A ground-state mean from energy bounds: an Ising–XXZ model on an open chain of four sites

Each site has a spin ½ with Pauli matrices X, Y, Z, and a string is a product of these. Enclose ⟨O⟩ in any ground state, for
  (a) H = 3Z₁Z₂ + 2Z₂Z₃ + 3Z₃Z₄ + 4X₃X₄ + 4Y₃Y₄ + 4X₁X₂ + 4Y₁Y₂
    O = −Z₁Z₂ − Z₂Z₃ − Z₃Z₄
  (b) H = 2Z₁Z₂ + 2Z₂Z₃ + 2Z₃Z₄ + X₃X₄ + Y₃Y₄ + X₁X₂ + Y₁Y₂
    O = −Z₁Z₂ − Z₂Z₃ − Z₃Z₄
  (c) H = Z₁Z₂ + Z₂Z₃ + Z₃Z₄ + X₂X₃ + Y₂Y₃
    O = −Y₂Y₃

Bounds are rounded outwards (lower ones down, upper ones up). Percentages come from the rounded numbers as printed.

(a) For an upper bound, take the state with X₁X₂ = Y₁Y₂ = X₃X₄ = Y₃Y₄ = −1. Only products of the fixed strings have nonzero means, so ⟨Z₁Z₂⟩ = ⟨Z₃Z₄⟩ = −1, ⟨Z₂Z₃⟩ = 0. This gives ⟨H⟩ = 3·(−1) + 3·(−1) + 4·(−1) + 4·(−1) + 4·(−1) + 4·(−1) = −22.

If K = H + λO has ⟨K⟩ ≥ L in every state, then in a ground state λ⟨O⟩ is at least L minus the trial energy.

For λ = 2, K = Z₁Z₂ + Z₃Z₄ + 4X₃X₄ + 4Y₃Y₄ + 4X₁X₂ + 4Y₁Y₂. On any set of mutually anticommuting strings P, Σ⟨P⟩² ≤ 1, because the operator Σ⟨P⟩P has the mean Σ⟨P⟩² and squares to that same number. These inequalities can be added with weights. The weighted sets
  4 × {X₁X₂}
  1 × {Z₁Z₂}
  4 × {Y₁Y₂}
  4 × {X₃X₄}
  1 × {Z₃Z₄}
  4 × {Y₃Y₄}
add up to ⟨Z₁Z₂⟩² + ⟨Z₃Z₄⟩² + 4⟨X₃X₄⟩² + 4⟨Y₃Y₄⟩² + 4⟨X₁X₂⟩² + 4⟨Y₁Y₂⟩² ≤ 18. By Cauchy–Schwarz, with each squared coupling divided by its coefficient in that sum,
  ⟨K⟩² ≤ 18·(1 + 1 + 16/4 + 16/4 + 16/4 + 16/4) = 324,
so ⟨O⟩ ≥ (−√324 + 22)/2 ≥ 2.000.

For λ = −2, K = 5Z₁Z₂ + 4Z₂Z₃ + 5Z₃Z₄ + 4X₃X₄ + 4Y₃Y₄ + 4X₁X₂ + 4Y₁Y₂. The weighted sets
  5 × {Z₁Z₂}
  4 × {Z₂Z₃, X₁X₂}
  4 × {Z₂Z₃, Y₁Y₂}
  4 × {Z₂Z₃, X₃X₄}
  5 × {Z₃Z₄}
  4 × {Z₂Z₃, Y₃Y₄}
add up to 5⟨Z₁Z₂⟩² + 16⟨Z₂Z₃⟩² + 5⟨Z₃Z₄⟩² + 4⟨X₃X₄⟩² + 4⟨Y₃Y₄⟩² + 4⟨X₁X₂⟩² + 4⟨Y₁Y₂⟩² ≤ 26. By Cauchy–Schwarz,
  ⟨K⟩² ≤ 26·(25/5 + 16/16 + 25/5 + 16/4 + 16/4 + 16/4 + 16/4) = 702,
so ⟨O⟩ ≤ (√702 − 22)/2 ≤ 2.248.

Hence 2.000 ≤ ⟨O⟩ ≤ 2.248, which is 4.1% of [−3, 3]. Numerically (uncertified) ⟨O⟩ ≈ 2.124.

(b) For an upper bound, take these blocks side by side (unnormalized, with Z = 1 on ↑):
  |↑↓⟩ − |↓↑⟩ on sites 1 and 2, with ⟨Z₂⟩ = 0, ⟨X₁X₂⟩ = ⟨Y₁Y₂⟩ = ⟨Z₁Z₂⟩ = −1
  |↑↓⟩ − |↓↑⟩ on sites 3 and 4, with ⟨Z₃⟩ = 0, ⟨X₃X₄⟩ = ⟨Y₃Y₄⟩ = ⟨Z₃Z₄⟩ = −1
A term's mean is the product of its parts' means in the blocks. This gives ⟨H⟩ = 2·(−1) + 2·(−1) − 1 − 1 − 1 − 1 = −8.

For λ = 2, K = X₃X₄ + Y₃Y₄ + X₁X₂ + Y₁Y₂. The weighted sets
  1 × {X₁X₂}
  1 × {Y₁Y₂}
  1 × {X₃X₄}
  1 × {Y₃Y₄}
add up to ⟨X₃X₄⟩² + ⟨Y₃Y₄⟩² + ⟨X₁X₂⟩² + ⟨Y₁Y₂⟩² ≤ 4. By Cauchy–Schwarz,
  ⟨K⟩² ≤ 4·(1 + 1 + 1 + 1) = 16,
so ⟨O⟩ ≥ (−√16 + 8)/2 ≥ 2.000.

For λ = −3, K = 5Z₁Z₂ + 5Z₂Z₃ + 5Z₃Z₄ + X₃X₄ + Y₃Y₄ + X₁X₂ + Y₁Y₂. The weighted sets
  3 × {Z₁Z₂}
  1 × {Z₂Z₃, X₁X₂}
  1 × {Z₂Z₃, Y₁Y₂}
  1 × {Z₂Z₃, X₃X₄}
  3 × {Z₃Z₄}
  1 × {Z₂Z₃, Y₃Y₄}
add up to 3⟨Z₁Z₂⟩² + 4⟨Z₂Z₃⟩² + 3⟨Z₃Z₄⟩² + ⟨X₃X₄⟩² + ⟨Y₃Y₄⟩² + ⟨X₁X₂⟩² + ⟨Y₁Y₂⟩² ≤ 10. By Cauchy–Schwarz,
  ⟨K⟩² ≤ 10·(25/3 + 25/4 + 25/3 + 1 + 1 + 1 + 1) = 1615/6,
so ⟨O⟩ ≤ (√(1615/6) − 8)/3 ≤ 2.803.

Hence 2.000 ≤ ⟨O⟩ ≤ 2.803, which is 13% of [−3, 3]. Numerically ⟨O⟩ ≈ 2.447.

(c) For an upper bound, take these blocks side by side:
  5|↓↑↓⟩ − 2|↓↓↑⟩ on sites 1, 2 and 3, with ⟨Z₃⟩ = ⟨Z₁Z₂⟩ = −21/29, ⟨X₂X₃⟩ = ⟨Y₂Y₃⟩ = −20/29, ⟨Z₂Z₃⟩ = −1
  |↑⟩ on site 4, with ⟨Z₄⟩ = 1
This gives ⟨H⟩ = −21/29 − 1 − 21/29 − 20/29 − 20/29 = −111/29 ≤ −3.8275.

For λ = 1/2, K = Z₁Z₂ + Z₂Z₃ + Z₃Z₄ + X₂X₃ + (1/2)Y₂Y₃. The weighted sets
  6 × {Z₁Z₂, X₂X₃}
  5 × {Z₂Z₃}
  2 × {Z₃Z₄, X₂X₃}
  4 × {Z₃Z₄, Y₂Y₃}
add up to 6⟨Z₁Z₂⟩² + 5⟨Z₂Z₃⟩² + 6⟨Z₃Z₄⟩² + 8⟨X₂X₃⟩² + 4⟨Y₂Y₃⟩² ≤ 17. By Cauchy–Schwarz,
  ⟨K⟩² ≤ 17·(1/6 + 1/5 + 1/6 + 1/8 + (1/4)/4) = 2941/240,
so ⟨O⟩ ≥ (−√(2941/240) + 3.8275)/(1/2) ≥ 0.653.

For λ = −1/2, K = Z₁Z₂ + Z₂Z₃ + Z₃Z₄ + X₂X₃ + (3/2)Y₂Y₃. The weighted sets
  4 × {Z₁Z₂, X₂X₃}
  3 × {Z₂Z₃}
  1 × {Z₁Z₂, Y₂Y₃}
  5 × {Z₃Z₄, Y₂Y₃}
add up to 5⟨Z₁Z₂⟩² + 3⟨Z₂Z₃⟩² + 5⟨Z₃Z₄⟩² + 4⟨X₂X₃⟩² + 6⟨Y₂Y₃⟩² ≤ 13. By Cauchy–Schwarz,
  ⟨K⟩² ≤ 13·(1/5 + 1/3 + 1/5 + 1/4 + (9/4)/6) = 2119/120,
so ⟨O⟩ ≤ (√(2119/120) − 3.8275)/(1/2) ≤ 0.750.

Hence 0.653 ≤ ⟨O⟩ ≤ 0.750, which is 4.9% of [−1, 1]. Numerically ⟨O⟩ ≈ 0.707.